The magnetization curve of the spin-(½, 3/2) Heisenberg cross-coupled ladder

Each cell n ∈ ℤ has spins aₙ and bₙ of lengths ½ and 3/2 (ħ = 1), and

H = H₀ − h Sᶻ_total, with H₀ = Σₙ [aₙ·aₙ₊₁ + bₙ·bₙ₊₁ + 1.5 aₙ·bₙ + aₙ·bₙ₊₁ + bₙ·aₙ₊₁].

Bound M, the ground state's Sᶻ per cell, for h ≥ 0.

Bounds on energies, M and h are rounded outwards (lower ones down, upper ones up). Widths come from the printed bounds.

Let e(h) be the ground-state energy per cell. At h = 5.25, the translates of

K = a₂·a₃ + 0.3 b₁·b₂ + 0.7 b₂·b₃ + 0.8 a₂·b₂ + 0.7 a₃·b₃ + a₂·b₃ + 0.4 b₁·a₂ + 0.6 b₂·a₃ − 3.5 aᶻ₂ − 1.75 aᶻ₃ − 0.7 bᶻ₁ − 2.45 bᶻ₂ − 2.1 bᶻ₃

add up to H. The lowest sectors of K begin at −6.762 for total Sᶻ = 3/2 (38 states), −6.924 for 5/2 (25), −6.891 for 7/2 (13) and −6.493 for 9/2 (5). So e(5.25) ≥ −6.924.

Below, L ≤ e comes in the same way from clusters of up to eight spins, with optimized weights. These are separate certificates, which are not printed, and L(5.25) = −6.702 improves on the bound from K. A matrix-product state with ⟨H₀⟩ ≤ ε and magnetization m (both rounded safely) gives e ≤ U = ε − hm, rounded up. Reversing all spins shows that M ≥ 0 for h > 0. A ground state at h is a trial state at h′, so (h′ − h)M ≤ U(h) − L(h′), and the best h′ on each side gives the last column. A cluster certificate proves M = 2 for h > 8.001.

h | ε | m | U | L | proved M
0 | −3.634 | 0 | −3.634 | −3.87501 | within ±0.27
0.75 | −3.5822 | 0.1239 | −3.6751 | −3.888 | 0 to 0.41
1.5 | −3.3981 | 0.2867 | −3.8281 | −4.035 | 0 to 0.57
2.25 | −3.072 | 0.4604 | −4.1079 | −4.289 | 0.14 to 0.75
3 | −2.6002 | 0.64 | −4.5202 | −4.676 | 0.32 to 0.92
3.75 | −1.9802 | 0.8237 | −5.069 | −5.22 | 0.52 to 1.09
4.5 | −1.2103 | 1.0103 | −5.7566 | −5.899 | 0.72 to 1.26
5.25 | −0.2877 | 1.1995 | −6.585 | −6.702 | 0.91 to 1.42
6 | 0.7921 | 1.3914 | −7.5563 | −7.644 | 1.13 to 1.60
6.75 | 2.0415 | 1.5873 | −8.6727 | −8.756 | 1.37 to 1.77
7.5 | 3.4902 | 1.7906 | −9.9393 | −10.00001 | 1.57 to 1.92
8.25 | 5.125 | 2 | −11.375 | −11.375 | 2

The trial magnetization rises at every step of this grid until it saturates.

At h = 3.75, the rows 3 and 5.25 give (−4.676 + 5.069)/0.75 ≤ M ≤ (−5.069 + 6.702)/1.5. That interval depends on the cluster (a run of sites in the order a₁, b₁, a₂, …) as follows. The row b₁…b₃ beats the −6.924 of K on the same cluster, because K has simple weights in place of the optimal ones.

best of up to three clusters of each length, by the sum of both L | L(3) | L(5.25) | M(3.75) | width, as a part of saturation | time
a₁…b₂ | −5.37501 | −7.12501 | 0 to 1.38 | 69% | 0.05 s
b₁…b₃ | −4.965 | −6.881 | 0.13 to 1.21 | 54% | 0.2 s
a₁…b₃ | −4.828 | −6.775 | 0.32 to 1.14 | 41% | 0.3 s
b₁…b₄ | −4.733 | −6.74 | 0.44 to 1.12 | 34% | 3 s
first table (up to 8 spins) | −4.676 | −6.702 | 0.52 to 1.09 | 29% | 9 s

The rounded table can't prove an exactly flat plateau, but it limits how wide one can be. A state of magnetization M has ⟨H₀⟩ ≥ L + hM for every row of the first table. To be a ground state it must lie at or below every trial energy, which is possible only between the fields listed here for chosen values of M.

M | ⟨H₀⟩ ≥ | lowest h | highest h
0 | −3.87501 | 0 | (−3.3981 + 3.87501)/0.2867 ≤ 1.67
1 | −1.399 | (−1.399 + 2.6002)/(1 − 0.64) ≥ 3.33 | (−0.2877 + 1.399)/(1.1995 − 1) ≤ 5.58